Quantum energy of scalar vibrations on a three-dimensional net with coordination 5 and 8 at T = 1/8

The infinite net has sites A, B and C in each cell (r₁,r₂,r₃). The bonds are A–B(−1,0,0), A–C, A–C(0,−1,0), A–C(0,0,−1), A–C(0,−1,−1), B–C, B–C(0,−1,0), B–C(0,0,−1), B–C(0,−1,−1) and their translates, where a bare letter means cell 0. Each site has one displacement u, with mass 1 on A, B and 4 on C. Bonds have energy ½κ(u − u′)², with κ = 1 on every bond. With ħ and Boltzmann's constant 1, bound W, the excess of the quantum over the classical mean energy per mode.

Bounds are rounded outwards (lower ones down, upper ones up), and the gaps between them come from the printed numbers.

W is the mean of g = T(y coth y − 1), y = 4√x, over the eigenvalues x = ω² of D, the matrix of force constants with each row divided by the mass of its site. As a sum of 2Tx/(x + ν²) over Matsubara frequencies ν, g(x) has derivatives of alternating sign. The absolute entries of D map the site weights (2, 2, 1) to (16, 16, 6), at most 8 times as much, so x ≤ 8.

Each of the two sites A and B has four springs to mass 4 and one spring to mass 1, so Dᵢᵢ = 5 and (D²)ᵢᵢ = 5² + 4×1/4 + 1 = 27.
Site C has eight springs to mass 1, so Dᵢᵢ = 2 and (D²)ᵢᵢ = 2² + 8×1/4 = 6.

For k = 0, 1, …, the moments mₖ = ⟨xᵏ⟩ begin 1, 4, 20, 110, 1906/3, 11347/3, 46003/2, 426424/3. The means of (8 − x)xᵏ begin 4, 12, 50, 734/3, 3901/3, 43543/6.

A Gauss, Radau or Lobatto rule replaces the spectrum by a few weighted nodes with the same moments up to order K, fixing none, one or both ends of x's range as nodes. The others are the roots of a polynomial that is orthogonal under the weight which vanishes at those ends. The rule integrates a Hermite interpolant of g, whose remainder has one sign, so rules with a node at 0 give lower bounds and the others upper bounds.
K = 1: Lobatto gives (1/2) g(0) + (1/2) g(8), so W ≥ 0.644.
   Gauss gives g(4), so W ≤ 0.876.
K = 2: Radau gives (1/5) g(0) + (4/5) g(5), so W ≥ 0.794.
   Radau gives (4/5) g(3) + (1/5) g(8) ≈ 0.593 + 0.258, so W ≤ 0.851.
K = 3: Lobatto gives (7/50) g(0) + (432/575) g(25/6) + (5/46) g(8) ≈ 0 + 0.673 + 0.140, so W ≥ 0.813.
   Gauss, from the roots of 2x² − 15x + 20, gives 0.4380 g((15 − √65)/4) + 0.5620 g((15 + √65)/4) ≈ 0.2337 + 0.6045, so W ≤ 0.839.
K = 4: Radau, from the roots of 30x² − 256x + 455, gives (31/455) g(0) + 0.4590 g(2.524) + 0.472827 g(6.00959) ≈ 0 + 0.30724 + 0.52045, so W ≥ 0.8276.
   Radau, from the roots of 42x² − 284x + 327, gives 0.3675 g(1.472) + 0.5908 g(5.290) + (31/743) g(8) ≈ 0.1770 + 0.6056 + 0.0538, so W ≤ 0.8364.
K = 5: Lobatto, from the roots of 1962x² − 15168x + 23197, gives 0.04781 g(0) + 0.40172 g(2.0995) + 0.52655 g(5.6314) + 0.02392 g(8) ≈ 0 + 0.24083 + 0.55895 + 0.03084, so W ≥ 0.8306.
   Gauss, from the roots of 186x³ − 2112x² + 6757x − 5248, gives 0.26637 g(1.1453) + 0.38780 g(3.9115) + 0.34583 g(6.2980) ≈ 0.10929 + 0.33501 + 0.39072, so W ≤ 0.8351.
K = 6: Radau, from the roots of 15744x³ − 195198x² + 712128x − 693367, gives 0.02448 g(0) + 0.309066 g(1.54956) + 0.38016 g(4.4231) + 0.2863 g(6.426) ≈ 0 + 0.1537 + 0.3522 + 0.3271, so W ≥ 0.8330.
   Radau, from the roots of 26616x³ − 279222x² + 811392x − 571913, gives 0.2319 g(1.040) + 0.34191 g(3.4312) + 0.41611 g(6.0192) + 0.010126 g(8) ≈ 0.08933 + 0.27393 + 0.45843 + 0.01305, so W ≤ 0.8348.

Gaps are relative to the last row's midpoint, W ≈ 0.834, and some odd K are skipped.
K | W ≥ | W ≤ | gap/W
6 | 0.8330 | 0.8348 | 0.22%
7 | 0.83346 | 0.83441 | 0.11%
8 | 0.83371 | 0.83425 | 0.065%
10 | 0.83403 | 0.83415 | 0.014%
12 | 0.834071 | 0.834109 | 0.0046%
14 | 0.834087 | 0.834098 | 0.0013%
16 | 0.8340918 | 0.8340952 | 0.00041%
These rules and 16 exact moments took 0.2 s. The Wigner–Kirkwood series begins 8/3 − 128/9 + 22528/189 − 15613952/14175 ≈ −993.9, with growing terms. At K = 8, knowing only x ≤ 16 gives W ≤ 0.83434, and having no ceiling W ≤ 0.83441, which multiply the gap by 1.2 and 1.3.

The derivatives of √x and ln x alternate too, so the K = 16 rules put the zero-point energy per mode at 0.95865 ≤ ⟨ω⟩/2 ≤ 0.95884. For the classical free energy T⟨ln(ω/T)⟩ they give only the upper bound 0.3342, since the lower rule has a node at ω = 0.